Choosing moments to bound the energy of a C₁₂H₁₂ non-Kekulé diradical with one square in the Pariser–Parr–Pople model

The molecule is C₁₂H₁₂, with the SMILES [CH2]C(=C)C=CC=CC1=C([CH2])C=C1. Its 12 carbons, numbered in that order, have one π orbital each, and the 12 bonds are 1–2–3, 4–5–…–10, 11–12, 2–4, 8–12 and 9–11. The Hamiltonian is H = −t Σ hᵢⱼ + U Σ nᵢ↑nᵢ↓ + Σ Vᵢⱼ(nᵢ − 1)(nⱼ − 1), where hᵢⱼ = Σσ (c†ᵢσ cⱼσ + h.c.) hops along a bond. Here t = 2.4 eV and U = 11.13 eV. The geometry is idealized as flat, with bonds of 1.4 Å, regular rings, radial bonds from the rings and 120° angles in the chains; 1–2–4–5, 2–4–5–6, 4–5–6–7, 5–6–7–8 and 6–7–8–9 are trans. The last sum has each pair of atoms once. At r Å apart, Vᵢⱼ is the Mataga–Nishimoto form U/(1 + Ur/14.4) rounded to 0.01 eV, which at the shortest distances gives 5.35 eV at 1.40 Å, 4.40 eV at 1.98 Å and 3.87 eV at 2.425 Å.

E₀ is the lowest energy of this finite lattice model with 12 π electrons. Which of 10 families of constraints raise a lower bound on it most?

Bounds are rounded outwards (lower ones down, upper ones up). Unless stated otherwise, gaps and percentages come from the printed numbers.

The Hückel levels are ±5.497, ±4.613, ±3.462, ±1.891, ±1.439 and 0 (twice) eV, so 12 free electrons leave an open shell, with two in the two orbitals at 0 eV, at a total of −33.80 eV. With the interaction, the best determinant found, with Sᶻ = 1, gives E₀ ≤ −18.422 eV, and a Lanczos vector of spin 1 over 853,776 determinants gives E₀ ≤ −20.420 eV. Their difference, 1.998 eV, serves as the correlation energy.

A ground state makes the matrix ⟨A†B⟩ positive semidefinite for A, B in any list of operators, and has ⟨A†(Σnᵢ − 12)⟩ = 0, so the least ⟨H⟩ under these conditions is a lower bound. The first list has 1, cᵢσ, nᵢ, nᵢ↑nᵢ↓, cᵢ↑cᵢ↓, the spins Sᵢ and their adjoints. Averaging over spin rotations and particle–hole conjugation leaves 311 unknown moments, and the bound is −33.803 eV, which up to rounding is no better than dropping the interaction. No state has the optimal moments found. They make atom 9 empty, single and double with probabilities p₀ = 0.000, p₁ = 1.000 and p₂ = 0.000, for which Cauchy–Schwarz limits √(⟨h₈₉⟩² + ⟨h₉,₁₀⟩² + ⟨h₉,₁₁⟩²) to √(8p₁)(√p₀ + √p₂) = 0.00, yet they have √(0.631² + 1.738² + 0.757²) = 2.00.

At atom 2 the equations of motion are
  [c₂↑, H] = −2.4c₁↑ − 2.4c₃↑ − 2.4c₄↑ + 11.13n₂↓c₂↑ + φc₂↑,
  [n₂↓c₂↑, H] = 11.13n₂↓c₂↑ + φn₂↓c₂↑ − 2.4(n₂↓c₁↑ − S⁻₂c₁↓ + c†₁↓c₂↑c₂↓) − 2.4(n₂↓c₃↑ − S⁻₂c₃↓ + c†₃↓c₂↑c₂↓) − 2.4(n₂↓c₄↑ − S⁻₂c₄↓ + c†₄↓c₂↑c₂↓),
where φ = 5.35(n₁ − 1) + 5.35(n₃ − 1) + 5.35(n₄ − 1) + 3.87(n₅ − 1) + … is the potential of the other atoms.
They suggest some of these 10 candidates, each taken together with adjoints, spin-rotated images and i ↔ j:
- Hubbard operators: nᵢ↓cᵢ↑ on the 12 atoms
- bond hops: c†ᵢσ cⱼσ′ on the 12 bonds
- bond pairs: cᵢσ cⱼσ′ on the 12 bonds
- spin-dressed electrons: Sᶻᵢcⱼ↑ + S⁻ᵢcⱼ↓ on the 12 bonds
- charge-dressed electrons: nᵢcⱼ↑ on the 12 bonds
- pair-dressed holes: c†ⱼ↓cᵢ↑cᵢ↓ on the 12 bonds
- electron triples: cᵢ↑cᵢ↓cⱼ↑ on the 12 bonds
- spin twists: Sᵢ×Sⱼ on the 12 bonds
- distant spin dressings: Sᶻᵢcₖ↑ + S⁻ᵢcₖ↓ on the 13 pairs i, k two bonds apart
- two-site density matrices: ρ ⪰ 0 on the 12 bonds

Each round tries every candidate left. The table gives the share of the remaining gap that it closes, and the best is kept. A row ends when its family is kept. We stop after six rounds. Figures for sets whose bounds aren't printed use unrounded values.

candidate | round 1 | round 2 | round 3 | round 4 | round 5 | round 6
Hubbard operators | 72% | 27% | 37%
bond hops | 77%
bond pairs | 41% | 20% | 35% | 16% | 6% | 9%
spin-dressed electrons | 0% | 36%
charge-dressed electrons | 50% | 9% | 22% | 28%
pair-dressed holes | 41% | 8% | 24% | 16% | 12% | 21%
electron triples | 0% | 16% | 15% | 7% | 0.4% | 0.1%
spin twists | 0% | 0.3% | 3% | 3% | 3% | 2%
distant spin dressings | 0% | 3% | 3% | 16% | 26%
two-site density matrices | 30% | 3% | 11% | 8% | 2% | 6%

round | added | moments | largest block | seconds for the kept set | E₀ ≥ | gap/correlation energy
1 | bond hops | 678 | 25 | 0.4 | −23.460 | 152%
2 | spin-dressed electrons | 912 | 36 | 0.6 | −22.372 | 98%
3 | Hubbard operators | 1117 | 48 | 1.1 | −21.644 | 61%
4 | charge-dressed electrons | 1663 | 72 | 3.4 | −21.304 | 44%
5 | distant spin dressings | 2496 | 98 | 9.3 | −21.072 | 33%
6 | pair-dressed holes | 3454 | 122 | 20 | −20.933 | 26%

The spin-dressed electrons work together with the bond hops: they raise the bound by under 0.001 eV in round 1, but by 1.088 eV in round 2. Once the bond hops are in, the gain from Hubbard operators falls from 9.614 eV to 0.808 eV. Leaving one family out of the final set multiplies its gap by 1.82 (bond hops), 1.95 (spin-dressed electrons), 1.79 (Hubbard operators), 1.51 (charge-dressed electrons), 1.51 (distant spin dressings) and 1.27 (pair-dressed holes).

Here are some uncertified moments of the optima found, beside the trial state's. Some spin correlations are left out.

moment | round 1 | round 2 | round 6 | trial state
⟨n₁↑n₁↓⟩ | 0.088 | 0.080 | 0.081 | 0.083
⟨n₂↑n₂↓⟩ | 0.151 | 0.147 | 0.168 | 0.170
⟨n₃↑n₃↓⟩ | 0.090 | 0.081 | 0.082 | 0.084
⟨n₄↑n₄↓⟩ | 0.128 | 0.128 | 0.133 | 0.134
⟨n₅↑n₅↓⟩ | 0.135 | 0.135 | 0.145 | 0.151
⟨h₁₂⟩ | 1.179 | 1.113 | 1.094 | 1.116
⟨h₂₃⟩ | 1.183 | 1.114 | 1.095 | 1.123
⟨h₂₄⟩ | 0.936 | 0.910 | 0.871 | 0.797
⟨h₄₅⟩ | 1.273 | 1.252 | 1.246 | 1.268
⟨h₅₆⟩ | 1.105 | 1.093 | 1.083 | 1.052
⟨S₁·S₂⟩ | – | −0.270 | −0.269 | −0.278
⟨S₂·S₃⟩ | – | −0.270 | −0.268 | −0.280
⟨S₂·S₄⟩ | – | −0.169 | −0.171 | −0.138
⟨S₄·S₅⟩ | – | −0.317 | −0.330 | −0.331

The mean occupations per one-electron orbital, each rounded on its own, are:

level | round 1 | round 2 | round 6 | trial state
−5.497 | 1.973 | 1.955 | 1.938 | 1.937
−4.613 | 1.963 | 1.924 | 1.921 | 1.920
−3.462 | 1.947 | 1.912 | 1.900 | 1.883
−1.891 | 1.887 | 1.864 | 1.800 | 1.788
−1.439 | 1.901 | 1.848 | 1.742 | 1.748
0.000 | 1.000 | 1.000 | 1.000 | 1.000
1.439 | 0.099 | 0.152 | 0.258 | 0.252
1.891 | 0.113 | 0.136 | 0.200 | 0.212
3.462 | 0.053 | 0.088 | 0.100 | 0.117
4.613 | 0.037 | 0.076 | 0.079 | 0.080
5.497 | 0.027 | 0.045 | 0.062 | 0.063

With the multipliers checked in interval arithmetic, the families kept give −20.933 ≤ E₀ ≤ −20.420 eV. For the plain Hubbard model on the same graph, in units of t, here is the bracket with the first list and Hubbard operators, and the share of it that one more family closes.

model | Hubbard, U = 1t | Hubbard, U = 2t | Hubbard, U = 4t
E₀ ≤ | −11.520 | −9.424 | −6.513
E₀ ≥ | −11.865 | −10.142 | −7.720
bond hops | 1% | 4% | 6%
bond pairs | 0% | 0% | 0%
spin-dressed electrons | 63% | 60% | 56%
charge-dressed electrons | 12% | 14% | 16%
pair-dressed holes | 8% | 7% | 6%
electron triples | 0% | 0% | 0%
spin twists | 0% | 0% | 0%
distant spin dressings | 52% | 44% | 35%
two-site density matrices | 0% | 0% | 0%